Quantum Max Cut on a 5-regular graph with 12 vertices and 30 edges

On 12 qubits, hᵢⱼ = (1 − SWAPᵢⱼ)/2 projects on a singlet. Bound the top eigenvalue λ of Σ hᵢⱼ over the 30 edges 1–2, 1–4, 1–6, 1–7, 1–10, 2–3, 2–5, 2–8, 2–11, 3–4, 3–7, 3–9, 3–11, 4–5, 4–8, 4–12, 5–6, 5–10, 5–12, 6–7, 6–9, 6–11, 7–8, 7–12, 8–9, 8–10, 9–10, 9–12, 10–11, 11–12.

Bounds are rounded outwards (lower ones down, upper ones up). Percentages come from the printed bounds, and the share of λ that the matching achieves is rounded down.

Any state's score bounds λ from below. A maximum cut, {1,3,5,8,11,12} | {2,4,6,7,9,10}, misses 3–11, 5–12, 6–7, 6–9, 9–10, 11–12, and scores 24/2 as a product state. Singlets on the matching 1–10, 2–11, 3–9, 4–12, 5–6, 7–8 leave 1/4 on the other edges, and score 6 + 24/4 = 12.

From above, a star of d edges has Σh ≤ (d+1)/2, so the positive parts of 2⟨h⟩ − 1 form a fractional matching. Its dual, yᵢ + yⱼ ≥ 1 with y = 1/2 on every vertex, gives λ ≤ (30 + 6)/2 = 18.

Squares of Hermitian operators are nonnegative, and expand by h² = h and {hᵢⱼ, hᵢₖ} = (hᵢⱼ + hᵢₖ − hⱼₖ)/2. Images are under the 24 symmetries generated by (1 2)(3 6)(4 5)(7 11)(8 10), (1 2)(3 7)(4 8)(5 10)(6 11)(9 12), (1 3)(2 7)(5 12)(6 11)(9 10) and (1 4)(2 8)(3 10)(5 7)(6 12)(9 11).
  (3 − (h₁,₂ + h₁,₄ + h₁,₆ + h₁,₇ + h₁,₁₀))² = 9 − 3(h₁,₂ + h₁,₄ + h₁,₆ + h₁,₇ + h₁,₁₀) − 0.5(h₂,₄ + h₂,₆ + h₂,₇ + h₂,₁₀ + h₄,₆ + h₄,₇ + h₄,₁₀ + h₆,₇ + h₆,₁₀ + h₇,₁₀), weight 17, 12 images
  (5 − 2(h₁,₂ + h₁,₄ + h₁,₁₀) − (h₁,₆ + h₁,₇))² = 25 − 10(h₁,₂ + h₁,₄ + h₁,₁₀) − 5.5(h₁,₆ + h₁,₇) − 2(h₂,₄ + h₂,₁₀ + h₄,₁₀) − (h₂,₆ + h₂,₇ + h₄,₆ + h₄,₇ + h₆,₁₀ + h₇,₁₀) − 0.5h₆,₇, weight 1, 12 images
The weighted sum is ≥ 0, with constant 12×17×9 + 12×25 = 2136. Dropping non-edges, each coefficient of −h should reach 122:
  1–2, 3–7, 4–8, 5–10, 6–11, 9–12: 2×17×3 + 2×10 = 122
  12 edges like 1–4: 2×17×3 + 2×10 = 122
  12 edges like 1–6: 2×17×3 + 17×0.5 + 2×5.5 + 0.5 = 122
So λ ≤ 2136/122 < 17.5082.

Diagonalization certifies 16.0838 ≤ λ ≤ 16.0839. Measured from the lower end, the stars are 12% off and these squares 8.9%. At level k of a hierarchy, a semidefinite program finds the best sum of squares of degree-k polynomials in Paulis or swaps:
  Pauli level 1 (6 moments): λ ≤ 24.2943, 51% off
  swap level 1 (90 moments): λ ≤ 16.2409, 0.98% off
  Pauli level 2 (90 moments, 0.1 s): λ ≤ 16.1751, 0.57% off

Uncertified ⟨h⟩ at swap level 1 (in brackets, the top eigenstate), for one edge of each symmetry class: 0.64 (0.67) on 1–2, 0.59 (0.58) on 1–4, 0.44 (0.43) on 1–6.

Total spin 6 scores 0. For each lower total spin S, the top eigenvalue, and its bound from swap level 1 with ⟨hS²⟩ = S(S+1)⟨h⟩ imposed:
  S = 5, irrep [11,1], dimension 12 − 1 = 11: x/2 ≈ 4.366, where x² − 14x + 46 = 0; bound 4.415
  S = 4, irrep [10,2], dimension 66 − 12 = 54: 8.096; bound 8.401
  S = 3, irrep [9,3], dimension 220 − 66 = 154: 11.138; bound 11.636
  S = 2, irrep [8,4], dimension 495 − 220 = 275: 13.482; bound 13.996
  S = 1, irrep [7,5], dimension 792 − 495 = 297: 15.127; bound 15.531
  S = 0, irrep [6,6], dimension 924 − 792 = 132: 16.084; bound 16.241
Only S = 0 has a bound reaching λ.

By the printed squares alone, the matching achieves 12/17.5082 ≥ 68.5% of λ.